Overlapping pair projectors on an open ladder of three rungs

Each site has d states, and Pᵢⱼ projects two sites on the pair state (i,j) = Σₖ|kk⟩/√d. Enclose the lowest eigenvalue E₀ of
  (a) H = −P₁₂ − 4P₁₃ − 4P₂₄ − 4P₃₄ − 4P₃₅ − 4P₄₆ − P₅₆, with d = 4
  (b) H = −P₁₂ − 2P₁₃ − 2P₂₄ − 2P₃₄ − 2P₃₅ − 2P₄₆ − P₅₆, with d = 4
  (c) H = −P₁₂ − P₁₃ − 2P₂₄ − 2P₃₄ − 2P₃₅ − P₄₆ − P₅₆, with d = 3

Bounds, including intermediate ones, are rounded outwards (lower ones down, upper ones up). Percentages come from the rounded numbers as printed.

(a) Giving each term its own lowest eigenvalue, E₀ ≥ −22. Two projectors that share a site obey PP′P = P/d², so their ranges overlap by 1/d. Divide each bond's coupling into weights w for its two ends. Around one site, Σ wP is then at most the top eigenvalue of the Gram matrix with diagonal w and other entries √(ww′)/d. That matrix is diagonal plus rank one, so a number λ, no less than any w, is at least that eigenvalue if Σ w/(dλ − (d − 1)w) ≤ 1. Split −H into the left sides of
  (1/2)P₁₂ + (1/2)P₁₃ ≤ 0.625, as 0.5/1 + 0.5/1 = 1
  (1/2)P₁₂ + (1/2)P₂₄ ≤ 0.625, as 0.5/1 + 0.5/1 = 1
  (7/2)P₁₃ + 2P₃₄ + (7/2)P₃₅ ≤ 4.7, as 3.5/8.3 + 2/12.8 + 3.5/8.3 ≤ 0.9997
  (7/2)P₂₄ + 2P₃₄ + (7/2)P₄₆ ≤ 4.7, as 3.5/8.3 + 2/12.8 + 3.5/8.3 ≤ 0.9997
  (1/2)P₃₅ + (1/2)P₅₆ ≤ 0.625, as 0.5/1 + 0.5/1 = 1
  (1/2)P₄₆ + (1/2)P₅₆ ≤ 0.625, as 0.5/1 + 0.5/1 = 1
So E₀ ≥ −119/10 = −11.9.

For an upper bound, take 2a + 2b + c with a = (1,2)(3,5)(4,6), b = (1,3)(2,4)(5,6), c = (1,3)(2,5)(4,6). Two such products, drawn together, form loops, and overlap by d^(loops − pairs). Pᵢⱼ multiplies that by 1 if i and j are an odd number of steps apart on a loop, by 1/d if an even number, and by 1/d² if on different loops. So
  ⟨a|H|a⟩ = −(9 + 13/16) = −157/16
  ⟨a|b⟩ = 1/16, ⟨a|H|b⟩ = −(1/16)(22) = −11/8
  ⟨a|c⟩ = 1/4, ⟨a|H|c⟩ = −(1/4)(13 + 9/16) = −217/64
  ⟨b|H|b⟩ = −(9 + 13/16) = −157/16
  ⟨b|c⟩ = 1/4, ⟨b|H|c⟩ = −(1/4)(13 + 9/16) = −217/64
  ⟨c|H|c⟩ = −(8 + 14/16) = −71/8
and ⟨H⟩ = [4·(−157/16) + 8·(−11/8) + 4·(−217/64) + 4·(−157/16) + 4·(−217/64) − 71/8]/[4 + 8·(1/16) + 4·(1/4) + 4 + 4·(1/4) + 1] = −251/23 ≤ −10.9130.

Hence −11.9 ≤ E₀ ≤ −10.9130, a gap of 10% of the trial energy's depth below the spectrum's mean (at −11/8). Numerically (uncertified) E₀ ≈ −11.5716, so the upper bound has 67% of the slack.

(b) Term by term, E₀ ≥ −12. Split −H into the left sides of
  (1/2)P₁₂ + (1/2)P₁₃ ≤ 0.625, as 0.5/1 + 0.5/1 = 1
  (1/2)P₁₂ + (1/2)P₂₄ ≤ 0.625, as 0.5/1 + 0.5/1 = 1
  (3/2)P₁₃ + P₃₄ + (3/2)P₃₅ ≤ 2.06, as 1.5/3.74 + 1/5.24 + 1.5/3.74 ≤ 0.9930
  (3/2)P₂₄ + P₃₄ + (3/2)P₄₆ ≤ 2.06, as 1.5/3.74 + 1/5.24 + 1.5/3.74 ≤ 0.9930
  (1/2)P₃₅ + (1/2)P₅₆ ≤ 0.625, as 0.5/1 + 0.5/1 = 1
  (1/2)P₄₆ + (1/2)P₅₆ ≤ 0.625, as 0.5/1 + 0.5/1 = 1
So E₀ ≥ −6.62.

For an upper bound, take 2a + 2b + c with a = (1,2)(3,5)(4,6), b = (1,3)(2,4)(5,6), c = (1,2)(3,4)(5,6). So
  ⟨a|H|a⟩ = −(5 + 7/16) = −87/16
  ⟨a|b⟩ = 1/16, ⟨a|H|b⟩ = −(1/16)(12) = −3/4
  ⟨a|c⟩ = 1/4, ⟨a|H|c⟩ = −(1/4)(8 + 4/16) = −33/16
  ⟨b|H|b⟩ = −(5 + 7/16) = −87/16
  ⟨b|c⟩ = 1/4, ⟨b|H|c⟩ = −(1/4)(8 + 4/16) = −33/16
  ⟨c|H|c⟩ = −(4 + 8/16) = −9/2
and ⟨H⟩ = [4·(−87/16) + 8·(−3/4) + 4·(−33/16) + 4·(−87/16) + 4·(−33/16) − 9/2]/[4 + 8·(1/16) + 4·(1/4) + 4 + 4·(1/4) + 1] = −141/23 ≤ −6.1304.

Hence −6.62 ≤ E₀ ≤ −6.1304, a gap of 9.1% of the trial energy's depth below the spectrum's mean (at −3/4). Numerically E₀ ≈ −6.3615, so the lower bound has 53% of the slack.

(c) Term by term, E₀ ≥ −10. Split −H into the left sides of
  P₁₂ + P₂₄ ≤ 4/3, as 1/2 + 1/2 = 1
  P₁₃ + P₃₄ + P₃₅ ≤ 5/3, as 1/3 + 1/3 + 1/3 = 1
  P₂₄ + P₃₄ + P₄₆ ≤ 5/3, as 1/3 + 1/3 + 1/3 = 1
  P₃₅ + P₅₆ ≤ 4/3, as 1/2 + 1/2 = 1
So E₀ ≥ −6.

For an upper bound, take a + b + c with a = (1,2)(3,4)(5,6), b = (1,2)(3,5)(4,6), c = (1,3)(2,4)(5,6). So
  ⟨a|H|a⟩ = −(4 + 6/9) = −14/3
  ⟨a|b⟩ = 1/3, ⟨a|H|b⟩ = −(1/3)(7 + 3/9) = −22/9
  ⟨a|c⟩ = 1/3, ⟨a|H|c⟩ = −(1/3)(7 + 3/9) = −22/9
  ⟨b|H|b⟩ = −(4 + 6/9) = −14/3
  ⟨b|c⟩ = 1/9, ⟨b|H|c⟩ = −(1/9)(10) = −10/9
  ⟨c|H|c⟩ = −(4 + 6/9) = −14/3
and ⟨H⟩ = [−14/3 + 2·(−22/9) + 2·(−22/9) − 14/3 + 2·(−10/9) − 14/3]/[1 + 2·(1/3) + 2·(1/3) + 1 + 2·(1/9) + 1] = −234/41 ≤ −5.7073.

Hence −6 ≤ E₀ ≤ −5.7073, a gap of 6.4% of the trial energy's depth below the spectrum's mean (at −10/9). Numerically E₀ ≈ −5.8832, so the upper bound has 60% of the slack.